The saturation field of a spin-½ Heisenberg strip with two sites, one triangle and one square per cell

Each cell n ∈ ℤ has spins aₙ and bₙ of length ½ (ħ = 1), and

H = H₀ − h Sᶻ_total, with H₀ = Σₙ [aₙ·bₙ − 2 (aₙ·aₙ₊₁ + bₙ·bₙ₊₂) + aₙ·aₙ₊₂].

Bracket h_sat, the least h at which the polarized state is a ground state.

Bounds and percentage ranges are rounded outwards (lower ends down, upper ends up), but values after ≈ are rounded to the nearest. Excesses come from the printed numbers.

The polarized state has ⟨H₀⟩ = 2 × 1/4 − 2 × 2 × 1/4 = −0.5 per cell. A magnon (one spin lowered by a step) of momentum k costs an eigenvalue of h + T, where the Hermitian matrix T has

T_aa = 0.5 − 2 cos k + cos 2k, T_bb = 1.5 − 2 cos 2k, T_ab = 0.5.

With u = cos k, det(h + T) = h² − 2u²h − 2uh + 3h − 8u⁴ + 8u³ + 9u² − 7u − 2. This is h(h − 1) at k = 0 and h² + 3h − 2 at k = π. Over all k, the largest root in h occurs at k ≈ 0.325π. Below it a magnon lowers the energy, so h_sat ≥ h₁ ≈ 1.07085.

For each spin let ν = ½ − Sᶻ and β = S⁺. Then, summing the quadratic form over sites, H = const + β†(h + T)β + V, with

V = Σₙ [ν(aₙ)ν(bₙ) − 2 [ν(aₙ)ν(aₙ₊₁) + ν(bₙ)ν(bₙ₊₂)] + ν(aₙ)ν(aₙ₊₂)].

Magnons attract through ν(aₙ)ν(aₙ₊₁) and ν(bₙ)ν(bₙ₊₂), so h₁ might not suffice.

N magnons that change H₀ by E prove h_sat ≥ −E/N. On Bloch sums of the magnon pairs a₁a₂, a₁b₂, a₁a₄ and b₁a₂ with momentum π, H₀ changes by [[−2, 0.5, 1, 0.5], [0.5, 2, 0, 0.5], [1, 0, 1, 0], [0.5, 0.5, 0, 2]], with lowest level at most −2.3965, so h_sat ≥ 1.1982, above h₁. Each row below limits the span from the first magnon to the last, in sites ordered a₁, b₁, a₂, …, which cramps the larger N.

N | greatest span | states | momentum | mean span | h_sat ≥ | above h₁?
2 | 48 | 96 | π | 2.5 | 1.2167 | yes
3 | 24 | 552 | 0.76π | 12.7 | 1.1473 | yes
4 | 16 | 1120 | 0 | 12.0 | 1.1331 | yes
5 | 12 | 990 | 0 | 9.8 | 0.8668 | no
6 | 12 | 1584 | 0 | 10.6 | 0.7498 | no

The two magnons favour a₁a₂ (87%), a₁a₄ (9.4%) and a₁a₆ (1.0%), with the rest spread over other configurations.

From above, H is the sum of the translates of

K = (1/3) (a₁·b₁ + a₂·b₂ + a₃·b₃) − a₁·a₂ − a₂·a₃ + a₁·a₃ − 2 b₁·b₃ − h[(1/3) (aᶻ₁ + aᶻ₂ + aᶻ₃ + bᶻ₁ + bᶻ₂ + bᶻ₃)],

whose polarized state lies below all its states with 1, 2, 3 and 4 magnons beyond h ≈ 2.0332, 1.514, 1.010 and 0.757 respectively (no larger number needs more than the highest of these), so h_sat ≤ 2.034. Longer runs of sites, and added terms that cancel between translates, give these upper bounds:

best cluster tried of each length | equal shares | best terms added | excess over 1.2167 | time
a₁…b₃ | 2.034 | 1.542 | 27% | 0.1 s
a₁…a₄ | 1.711 | 1.542 | 27% | 0.1 s
a₁…b₄ | 1.625 | 1.542 | 27% | 0.3 s
a₁…a₅ | 1.605 | 1.328 | 9.1% | 2 s

So 1.2167 ≤ h_sat ≤ 1.328, which exceeds h₁ by 13.6 to 24.1%. The lower bound comes from the row with N = 2 and greatest span 48, and the upper from the row a₁…a₅, by separate certificates that are not printed.

With coupling g on aₙ·aₙ₊₁ + bₙ·bₙ₊₂, and 2, 3 and 4 magnons kept within spans of only 32, 16 and 10 sites, which can understate or hide their binding:

g | h₁ | reached at | from 2 to 4 magnons | best upper bound on a₁…b₄
−0.5 | 2.1270 | k ≈ 0.459π | 2.1730 (N = 2) | 2.3314
−1 | 1.7062 | k ≈ 0.417π | 1.8205 (N = 2) | 2.0617
−3 | 1 | k = 0 | no clear gain | 1.0312
−4 | 1 | k = 0 | not needed | 1.0001
−6 | 1 | k = 0 | not needed | 1.0001